Choosing moments to bound the energy of a C₁₁H₁₁ radical with one square in the extended Hubbard model

The molecule is C₁₁H₁₁, with the SMILES [CH2]C(=C)C=CC=C1C=CC1=C. Its 11 carbons, numbered in that order, have one π orbital each, and the 11 bonds are 1–2–3, 4–5–…–11, 2–4 and 7–10. The Hamiltonian is H = −t Σ hᵢⱼ + U Σ nᵢ↑nᵢ↓ + V Σ (nᵢ − 1)(nⱼ − 1), where hᵢⱼ = Σσ (c†ᵢσ cⱼσ + h.c.) hops along a bond. Here t = 1, U = 4 and V = 1 on the bonds, so energies are in units of t.

E₀ is the lowest energy of this finite lattice model with 11 π electrons. Which of 11 families of constraints raise a lower bound on it most?

Bounds are rounded outwards (lower ones down, upper ones up), and in the table of candidates, shares between 1.5% and 2% are rounded down. Unless stated otherwise, gaps and percentages come from the printed numbers.

The Hückel levels are ±2.291, ±1.888, ±1.260, ±0.670, ±0.387 and 0, so 11 free electrons leave an open shell, with one in the orbital at 0, at a total of −12.99. With the interaction, the best determinant found gives E₀ ≤ −6.051, and a Lanczos vector of spin 1/2 over 213,444 determinants gives E₀ ≤ −6.999. Their difference, 0.948, serves as the correlation energy.

A ground state chosen with total Sᶻ = ½ makes the matrix ⟨A†B⟩ positive semidefinite for A, B in any list of operators, and has ⟨A†(Σnᵢ − 11)⟩ = ⟨A†(Sᶻ − ½)⟩ = 0, so the least ⟨H⟩ under these conditions is a lower bound. The first list has 1, cᵢσ, nᵢ, nᵢ↑nᵢ↓, cᵢ↑cᵢ↓, the spins Sᵢ and their adjoints. Averaging over particle–hole conjugation and the symmetry (1↔3) leaves 387 unknown moments, and the bound is −12.993, which up to rounding is no better than dropping the interaction. No state has the optimal moments found. They make atom 10 empty, single and double with probabilities p₀ = 0.000, p₁ = 1.000 and p₂ = 0.000, for which Cauchy–Schwarz limits √(⟨h₇,₁₀⟩² + ⟨h₉,₁₀⟩² + ⟨h₁₀,₁₁⟩²) to √(8p₁)(√p₀ + √p₂) = 0.00, yet they have √(0.625² + 0.762² + 1.739²) = 2.00.

At atom 2 the equations of motion are
  [c₂↑, H] = −c₁↑ − c₃↑ − c₄↑ + 4n₂↓c₂↑ + φc₂↑,
  [n₂↓c₂↑, H] = 4n₂↓c₂↑ + φn₂↓c₂↑ − (n₂↓c₁↑ − S⁻₂c₁↓ + c†₁↓c₂↑c₂↓) − (n₂↓c₃↑ − S⁻₂c₃↓ + c†₃↓c₂↑c₂↓) − (n₂↓c₄↑ − S⁻₂c₄↓ + c†₄↓c₂↑c₂↓),
where φ = (n₁ − 1) + (n₃ − 1) + (n₄ − 1) is the potential of the other atoms.
They suggest some of these 11 candidates, each taken together with adjoints, spin-rotated images and i ↔ j:
- Hubbard operators: nᵢ↓cᵢ↑ on the 11 atoms
- bond hops: c†ᵢσ cⱼσ′ on the 11 bonds
- bond pairs: cᵢσ cⱼσ′ on the 11 bonds
- spin-dressed electrons: Sᶻᵢcⱼ↑ + S⁻ᵢcⱼ↓ on the 11 bonds
- charge-dressed electrons: nᵢcⱼ↑ on the 11 bonds
- pair-dressed holes: c†ⱼ↓cᵢ↑cᵢ↓ on the 11 bonds
- spin-dressed Hubbard operators: Sᶻᵢ(nⱼ↓ − ½)cⱼ↑ + S⁻ᵢ(nⱼ↑ − ½)cⱼ↓ on the 11 bonds
- distant hops: c†ᵢσ cₖσ′ on the 12 pairs i, k two bonds apart
- distant pairs: cᵢσ cₖσ′ on the 12 pairs i, k two bonds apart
- three-site density matrices: ρ ⪰ 0 on the 14 connected triples
- stationarity conditions: ⟨[H, A†B]⟩ = 0, true of any eigenstate, for A and B of the form cᵢ↑ or nᵢ↓cᵢ↑

Each round tries every candidate left. The table gives the share of the remaining gap that it closes, and the best is kept. A row ends when its family is kept. We stop after four rounds. Figures for sets whose bounds aren't printed use unrounded values.

candidate | round 1 | round 2 | round 3 | round 4
Hubbard operators | 62% | 20% | 4% | 6%
bond hops | 80%
bond pairs | 40% | 19% | 6% | 2%
spin-dressed electrons | 0% | 31% | 12% | 25%
charge-dressed electrons | 53% | 8% | 0% | 0%
pair-dressed holes | 35% | 7% | 1.6% | 0%
spin-dressed Hubbard operators | 0.2% | 0% | 0% | 0%
distant hops | 4% | 58%
distant pairs | 4% | <0.1% | 1% | 1%
three-site density matrices | 68% | 39% | 16%
stationarity conditions | 0% | 1% | 1.7% | 14%

round | added | moments | largest block | seconds for the kept set | E₀ ≥ | gap/correlation energy
1 | bond hops | 978 | 40 | 1.2 | −8.225 | 129%
2 | distant hops | 1990 | 61 | 6.9 | −7.514 | 54%
3 | three-site density matrices | 2906 | 61 | 20 | −7.432 | 46%
4 | spin-dressed electrons | 3114 | 61 | 23 | −7.325 | 34%

The distant hops work together with the bond hops: they raise the bound by 0.266 in round 1, but by 0.711 in round 2. Once the bond hops are in, the gain from three-site density matrices falls from 4.064 to 0.480. Leaving one family out of the final set multiplies its gap by 2.9 (bond hops), 1.36 (distant hops), 1.40 (three-site density matrices) and 1.33 (spin-dressed electrons).

Here are some uncertified moments of the optima found, beside the symmetry-averaged trial state's. Some spin correlations are left out.

moment | round 1 | round 2 | round 4 | trial state
⟨n₁↑n₁↓⟩ | 0.072 | 0.066 | 0.069 | 0.071
⟨n₂↑n₂↓⟩ | 0.130 | 0.138 | 0.149 | 0.148
⟨n₄↑n₄↓⟩ | 0.108 | 0.103 | 0.118 | 0.121
⟨n₅↑n₅↓⟩ | 0.116 | 0.113 | 0.120 | 0.129
⟨n₆↑n₆↓⟩ | 0.112 | 0.108 | 0.118 | 0.128
⟨n₇↑n₇↓⟩ | 0.118 | 0.113 | 0.126 | 0.136
⟨n₈↑n₈↓⟩ | 0.093 | 0.100 | 0.110 | 0.118
⟨h₁₂⟩ | 1.093 | 1.044 | 1.037 | 1.075
⟨h₂₄⟩ | 0.909 | 0.852 | 0.833 | 0.696
⟨h₄₅⟩ | 1.198 | 1.220 | 1.264 | 1.337
⟨h₅₆⟩ | 1.071 | 1.002 | 0.949 | 0.831
⟨h₆₇⟩ | 1.110 | 1.159 | 1.213 | 1.282
⟨h₇₈⟩ | 0.993 | 0.807 | 0.802 | 0.699
⟨h₇,₁₀⟩ | 0.892 | 0.649 | 0.617 | 0.543
⟨S₁·S₂⟩ | – | – | −0.293 | −0.314
⟨S₂·S₄⟩ | – | – | −0.193 | −0.127
⟨S₄·S₅⟩ | – | – | −0.398 | −0.423
⟨S₅·S₆⟩ | – | – | −0.249 | −0.181
⟨S₆·S₇⟩ | – | – | −0.370 | −0.388
⟨S₇·S₈⟩ | – | – | −0.203 | −0.148

With the multipliers checked in interval arithmetic, the families kept give −7.325 ≤ E₀ ≤ −6.999. For other values of V, here is the bracket with the first list and Hubbard operators, and the share of it that one more family closes.

V | 0 | 0.5 | 2 | 4
E₀ ≤ | −5.989 | −6.456 | −8.576 | −22.658
E₀ ≥ | −6.959 | −7.987 | −13.549 | −27.799
bond hops | 4% | 39% | 72% | 67%
bond pairs | 0% | 0% | 0.3% | 1%
spin-dressed electrons | 58% | 31% | 4% | 4%
charge-dressed electrons | 14% | 48% | 74% | 71%
pair-dressed holes | 5% | 3% | 2% | 3%
spin-dressed Hubbard operators | 23% | 9% | 1% | 3%
distant hops | 0% | 0.4% | 3% | 4%
distant pairs | 0% | 0% | 0% | 0%
three-site density matrices | 24% | 46% | 57% | 76%
stationarity conditions | 0.2% | 0% | 0% | 0%